Diamagnetism and the Landau bound combined

(a) A particle in the plane has H = Π² + V, where Π = p − A and ħ = 2m = 1. The field curl A is B = 2r² + 8, and V = r⁶. Enclose its lowest energy E₀ over all angular momenta.
(b) As in (a), with V = 3r⁶.
(c) As in (a), with V = 4r⁶.

Bounds are rounded outwards (lower ones down, upper ones up). Gaps and percentages come from the rounded numbers as printed.

(a) As [Π₁, Π₂] = iB, Π² − B is a square. By the diamagnetic inequality also Π² ≥ div W − W² for any radial field W, with div W = W′ + W/r. Mixing them in shares θ and 1 − θ gives H ≥ U = V + θB + (1 − θ)(div W − W²).

θ = 1 has U = r⁶ + 2r² + 8, and so E₀ ≥ 8.

θ = 0 with W = r³/2 + r has
  U = r⁶ + (−r⁶/4 − r⁴ + r² + 2) = 3r⁶/4 − r⁴ + r² + 2
  U − 2 = 3r⁶/4 − r⁴ + r² = (1/4)r²(r² − 2)² + r⁶/2 ≥ 0
so E₀ ≥ 2.

θ = 9/10 with W = r³/2 + 9r/2 has
  U = r⁶ + (9/10)(2r² + 8) + (1/10)(−r⁶/4 − 9r⁴/2 − 73r²/4 + 9) = 39r⁶/40 − 9r⁴/20 − r²/40 + 81/10
  U − 727/90 = 39r⁶/40 − 9r⁴/20 − r²/40 + 1/45 = (r² − 1/3)²(39r²/40 + 1/5) ≥ 0
so E₀ ≥ 727/90 > 8.077.

Upper bound. Take A azimuthal, of size r³/2 + 4r. Radial states see the potential 5r⁶/4 + 4r⁴ + 16r². The state ψ = e^(−ar²/2) has ⟨rⁿ⁺²⟩/⟨rⁿ⟩ = (n + 2)/(2a), and kinetic energy a. So ⟨H⟩ = a + 15/(2a³) + 8/a² + 16/a, which has a minimum near a = 4.54, and a = 9/2 gives E₀ ≤ 9/2 + 20/243 + 32/81 + 32/9 = 4147/486 < 8.533.

So 8.077 ≤ E₀ ≤ 8.533, a gap of 5.4% of ⟨Π²⟩ (8.46). Numerically (uncertified) E₀ ≈ 8.5233. On the same scale the lower bounds 8.000, 2.000 and 8.077 miss it by 6.2%, 77% and 5.3%, and the upper by 0.11%.

(b) θ = 1 has U = 3r⁶ + 2r² + 8, and so E₀ ≥ 8.

θ = 0 with W = r³ + 3r/2 has
  U = 3r⁶ + (−r⁶ − 3r⁴ + 7r²/4 + 3) = 2r⁶ − 3r⁴ + 7r²/4 + 3
  U − 3 = 2r⁶ − 3r⁴ + 7r²/4 = 2r²(r² − 3/4)² + 5r²/8 ≥ 0
so E₀ ≥ 3.

θ = 9/10 with W = 8r³/3 + 14r/3 has
  U = 3r⁶ + (9/10)(2r² + 8) + (1/10)(−64r⁶/9 − 224r⁴/9 − 100r²/9 + 28/3) = 103r⁶/45 − 112r⁴/45 + 31r²/45 + 122/15
  U − 122/15 = 103r⁶/45 − 112r⁴/45 + 31r²/45 = (103/45)r²(r² − 56/103)² + 19r²/1545 ≥ 0
so E₀ ≥ 122/15 > 8.133.

Upper bound. Take A azimuthal, of size r³/2 + 4r. Radial states see the potential 13r⁶/4 + 4r⁴ + 16r². The state ψ = e^(−ar²/2) has ⟨rⁿ⁺²⟩/⟨rⁿ⟩ = (n + 2)/(2a), and kinetic energy a. So ⟨H⟩ = a + 39/(2a³) + 8/a² + 16/a, which has a minimum near a = 4.70, and a = 9/2 gives E₀ ≤ 9/2 + 52/243 + 32/81 + 32/9 = 4211/486 < 8.665.

So 8.133 ≤ E₀ ≤ 8.665, a gap of 6.3% of ⟨Π²⟩ (8.48). Numerically (uncertified) E₀ ≈ 8.6361. On the same scale the lower bounds 8.000, 3.000 and 8.133 miss it by 7.5%, 66% and 5.9%, and the upper by 0.34%.

(c) θ = 1 has U = 4r⁶ + 2r² + 8, and so E₀ ≥ 8.

θ = 0 with W = 3r³/2 + 3r/2 has
  U = 4r⁶ + (−9r⁶/4 − 9r⁴/2 + 15r²/4 + 3) = 7r⁶/4 − 9r⁴/2 + 15r²/4 + 3
  U − 3 = 7r⁶/4 − 9r⁴/2 + 15r²/4 = (7/4)r²(r² − 9/7)² + 6r²/7 ≥ 0
so E₀ ≥ 3.

θ = 9/10 with W = 2r³ + 5r has
  U = 4r⁶ + (9/10)(2r² + 8) + (1/10)(−4r⁶ − 20r⁴ − 17r² + 10) = 18r⁶/5 − 2r⁴ + r²/10 + 41/5
  U − 65/8 = 18r⁶/5 − 2r⁴ + r²/10 + 3/40 = (18/5)r²(r² − 1/3)² + (2/5)(r² − 3/8)² + 3/160 ≥ 0
so E₀ ≥ 65/8 = 8.125.

Upper bound. Take A azimuthal, of size r³/2 + 4r. Radial states see the potential 17r⁶/4 + 4r⁴ + 16r². The state ψ = e^(−ar²/2) has ⟨rⁿ⁺²⟩/⟨rⁿ⟩ = (n + 2)/(2a), and kinetic energy a. So ⟨H⟩ = a + 51/(2a³) + 8/a² + 16/a, which has a minimum near a = 4.77, and a = 5 gives E₀ ≤ 5 + 51/250 + 8/25 + 16/5 = 2181/250 = 8.724.

So 8.125 ≤ E₀ ≤ 8.724, a gap of 7.1% of ⟨Π²⟩ (8.48). Numerically (uncertified) E₀ ≈ 8.6882. On the same scale the lower bounds 8.000, 3.000 and 8.125 miss it by 8.1%, 67% and 6.6%, and the upper by 0.42%.